Ground state of 6 logarithmic charges on the interval (−1, 2) beside 3 fixed charges

6 classical unit charges move on the interval (−1, 2), with the pair energy −ln|x − x′|. Each also has the energy U(x) = −2 ln|x + 1| − 3 ln|x| − (1/2) ln|x − 2|, from a charge 2 fixed at −1, a charge 3 fixed at 0 and a charge 1/2 fixed at 2. Find the lowest energy E₀, and how many charges lie on each side of 0.

Bounds, including the cost of any other n, are rounded outwards (lower ones down, upper ones up). Gaps come from the printed bounds.

With the order fixed, and the number n of charges left of 0, every term is convex, so the energy lies above its tangent plane and a stationary point is that sector's minimum. Following Stieltjes, let y = Π(x − x_i). The force on x_i from the other mobile charges is y″/(2y′), and must equal U′ = −2/(x + 1) − 3/x − (1/2)/(x − 2). So (x³ − x² − 2x)y″ + (11x² − 13x − 12)y′ vanishes at all 6 zeros of y, and is a multiple of y. The leading power fixes the factor as 96x + λ, with λ still free.

Moving 96xy to the left leaves a tridiagonal eigenvalue problem for λ:
1 ↦ −96x
x ↦ −85x² − 13x − 12
x² ↦ −72x³ − 28x² − 28x
x³ ↦ −57x⁴ − 45x³ − 48x²
x⁴ ↦ −40x⁵ − 64x⁴ − 72x³
x⁵ ↦ −21x⁶ − 85x⁵ − 100x⁴
x⁶ ↦ −108x⁶ − 132x⁵
The leading minors of λ minus this matrix, by the three-term recursion, are
λ
λ² + 13λ − 1152
λ³ + 41λ² − 3168λ − 32256
λ⁴ + 86λ³ − 4779λ² − 219744λ + 2529792
λ⁵ + 150λ⁴ − 3379λ³ − 693864λ² + 1467648λ + 294285312
λ⁶ + 235λ⁵ + 5371λ⁴ − 1325079λ³ − 38394792λ² + 1298011392λ + 14895083520
λ⁷ + 343λ⁶ + 27979λ⁵ − 1160811λ⁴ − 172136736λ³ − 925235136λ² + 151011993600λ + 792910135296

The last has 7 real roots. Each gives a y with a different n, as isolating its zeros in interval arithmetic shows, so every sector is covered. Σx and E use the unrounded zeros.
λ | Σx | zeros | n | E, at least
−177.759 | −3.322 | −0.906, −0.789, −0.644, −0.485, −0.324, −0.174 | 6 | 40.9284
−128.102 | −0.957 | −0.889, −0.75, −0.582, −0.4, −0.221, 1.885 | 5 | 22.9886
−83.065 | 1.187 | −0.866, −0.7, −0.501, −0.287, 1.613, 1.929 | 4 | 9.9688
−42.336 | 3.127 | −0.835, −0.631, −0.384, 1.31, 1.72, 1.947 | 3 | 1.2416
−5.24 | 4.893 | −0.789, −0.522, 1.016, 1.458, 1.775, 1.957 | 2 | −3.6014
29.547 | 6.55 | −0.708, 0.757, 1.186, 1.543, 1.809, 1.963 | 1 | −4.784217
63.954 | 8.188 | 0.552, 0.936, 1.296, 1.603, 1.833, 1.968 | 0 | −2.2671
Each sector attains its E, so −4.784217 ≤ E₀ ≤ −4.784216, with n = 1. Any other n costs at least 1.1 more. For n = 1, y ≈ x⁶ − 6.550x⁵ + 15.46x⁴ − 13.88x³ − 1.090x² + 8.574x − 3.482.

Cluster bounds, for comparison. Averaging over all subsets of m charges, E is 30/(m(m − 1)) times the mean energy of a subset in the weaker field tU, with t = (m − 1)/5. The same equation gives a subset's minimum. The last column is the gap per pair, relative to the unit coupling.
m | t | best positions | minimum | factor | lower bound | gap
2 | 1/5 | −0.691, 1.882 | −0.94162 | 15 | −14.125 | 62%
3 | 2/5 | −0.701, 1.273, 1.929 | −2.03392 | 5 | −10.170 | 36%
4 | 3/5 | −0.705, 0.996, 1.603, 1.947 | −3.08934 | 5/2 | −7.724 | 20%
5 | 4/5 | −0.707, 0.848, 1.356, 1.739, 1.957 | −4.02035 | 3/2 | −6.031 | 8.3%